The valence population of C in quartet MgC⁺ from energy bounds alone

MgC⁺ has a bond of 2.00 Å, with z pointing from Mg to C. Ĥ is the Coulomb Hamiltonian of 5 electrons (12 more are frozen) in 8 orbitals: 5σ² 6σ¹ 2π² of Hartree–Fock (ROHF) in cc-pVTZ, and the 4 virtual combinations closest to the ANO-RCC-MB space. Its rounded integrals define a finite-basis problem, not the continuum one. Energies are in mEh, with totals counted from E(ROHF) = −237.086 Eh. The spin-averaged Fock levels are 5σ −864 (75% on C), 6σ −343 (88% on C), 2π −285 (92% on C), 7σ −227 (91% on Mg), 3π −98 (92% on Mg) and 8σ 81 (72% on Mg). Percentages are uncertified weights of orbitals on atoms and, below, of vectors in excitations i → a of the ROHF determinant (only the largest are listed).

ψ is the lowest of 144 ⁴A₂ states (in C₂v), and A is the valence population of C, the number of electrons in its atomic orbitals. Operators are projected on these states. Atomic orbitals are the valence ANO-RCC-MB functions, projected on the active orbitals and Löwdin-orthogonalized. Enclose ⟨A⟩ in ψ from the concavity of the lowest energy of Ĥ + λA, using a sharp floor under the second level and these trial states, found anew at each λ in fixed orbitals: configuration interaction truncated by excitation rank. Bounds are rounded outwards. Widths are taken from the printed bounds; other table entries, intermediate steps and diagnostics use unrounded values.

As exceptions, the worked example's bounds on ⟨A⟩, its δ, each λ* and ratios quoted in the text come from the printed numbers. The Ritz bound U is rounded up, and Temple's L down.

Shell by shell, ROHF gives 2×0.7478 (5σ) + 0.8845 (6σ) + 2×0.9247 (2π) ≈ 4.229. A's spectrum lies between A₋ = 0 and A₊ = 5. With ψ as a trial state, the lowest ⁴A₂ level of Ĥ + λ(A − 4.23) obeys E₀(λ) ≤ E₀(0) + λ(⟨A⟩ − 4.23). So ⟨A⟩ is enclosed by a Ritz bound U ≥ E₀(0) and Temple's L = E − σ²/(β − E) ≤ E₀(±λ), where E and σ are a trial state's mean energy and spread. β is the second level (at λ = 0, 75% 6σ → 7σ) rounded down, and is proved by an untimed Cholesky factorization after lifting the lowest state. λ is in mEh.

CISDT (116 functions) has U = −23.273. At λ = 20, L = −25.9039 − 7.4671²/(90 + 25.9039) ≈ −26.385, so ⟨A⟩ ≥ 4.23 + (−26.385 + 23.273)/20 ≈ 4.074. At λ = −20, L = −21.6112 − 4.7295²/(109 + 21.6112) ≈ −21.783, so ⟨A⟩ ≤ 4.23 + (−23.273 + 21.783)/20 ≈ 4.156.
λ | E | σ | β | L | ⟨A⟩
−100 | −23.787 | 6.26 | 144 | −24.021 | ≤ 4.238
−50 | −20.842 | 4.33 | 123 | −20.973 | ≤ 4.184
−20 | −21.611 | 4.73 | 109 | −21.783 | ≤ 4.156
−10 | −22.324 | 5.23 | 104 | −22.541 | ≤ 4.157
−5 | −22.768 | 5.54 | 102 | −23.015 | ≤ 4.179
0 | −23.273 | 5.88 | 99 | −23.556 | –
5 | −23.838 | 6.24 | 97 | −24.161 | ≥ 4.052
10 | −24.465 | 6.63 | 94 | −24.837 | ≥ 4.073
20 | −25.904 | 7.47 | 90 | −26.385 | ≥ 4.074
50 | −31.752 | 10.2 | 75 | −32.735 | ≥ 4.040
100 | −46.832 | 14.9 | 48 | −49.174 | ≥ 3.970

Summed over excited states, the uncertified curvature −E₀″(0) is χ = 2×0.171²/123 (75% 6σ → 7σ) + 2×0.285²/250 (37% 5σ → 7σ) + 2×0.237²/534 (31% 5σ 2π → 6σ 3π) + 2×0.286²/598 (33% 5σ → 8σ) + … ≈ 0.00243. If the uncertainty δ = U − L(0) = 0.283 and χ stayed constant, ±λ would give a width of 2δ/λ + χλ, which is least, 0.074, at λ* = √(0.566/0.00243) ≈ 15. Of the actual 0.082, rounding aside, about 60% comes from curvature, 38% from the errors of L and the rest from the error of U.

For each trial space, trying round λ in a range set by λ*, the excitation gap and A's spread, and with the width in units of 0.106, the distance from ROHF's 4.229 to the uncertified true 4.123:
trial | dimension | ms each | δ | λ* | best λ tried | lower | upper | width
ROHF | 1 | <0.1 | 180 | 380 | 100, −200 | A₋ | A₊ | 47
CIS | 14 | 0.3 | 150 | 350 | ±200 | 2.3 | 4.6 | 22
CISD | 59 | 0.5 | 11 | 95 | ±100 | 3.91 | 4.36 | 4.2
CISDT | 116 | 1 | 0.28 | 15 | ±20 | 4.074 | 4.156 | 0.77
CISDTQ | 142 | 1 | 0.024 | 4.4 | ±5 | 4.111 | 4.134 | 0.22

From CISDT to CISDTQ, δ shrinks 12-fold and the width 3.6-fold. The ROHF value, 4.2294, is first excluded by CISDT, and CISDTQ proves that correlation in this space lowers ⟨A⟩ by 0.095 to 0.119. The net charge on C, 4 − ⟨A⟩, lies in [−0.134, −0.111]. Of the uncertified shift, −0.106, changes of occupation (chiefly 5σ −0.034, 2π −0.017, 7σ +0.022, 3π +0.025 and 8σ +0.017) supply −0.043. The other −0.063 is off-diagonal, A_pq times the density matrix, with its largest terms from 2π–3π (4×0.264×(−0.0310) ≈ −0.033) and 6σ–7σ (2×0.254×(−0.0617) ≈ −0.031).

Varying Mg–C, with new orbitals but λ kept near its best value above, CISDTQ gives:
Mg–C | ROHF value | β − U | δ | λ | lower | upper
1.70 Å | 4.26 | 149 | 0.019 | ±5 | 4.170 | 4.190
2.00 Å | 4.23 | 122 | 0.024 | ±5 | 4.111 | 4.134
2.30 Å | 4.14 | 96 | 0.026 | ±5 | 4.021 | 4.045
2.70 Å | 3.93 | 88 | 0.0065 | ±2 | 3.9142 | 3.9234
3.20 Å | 3.95 | 101 | 0.00038 | ±2 | 3.9407 | 3.9421

So ⟨A⟩ is lower at 2.70 Å than at any other value shown.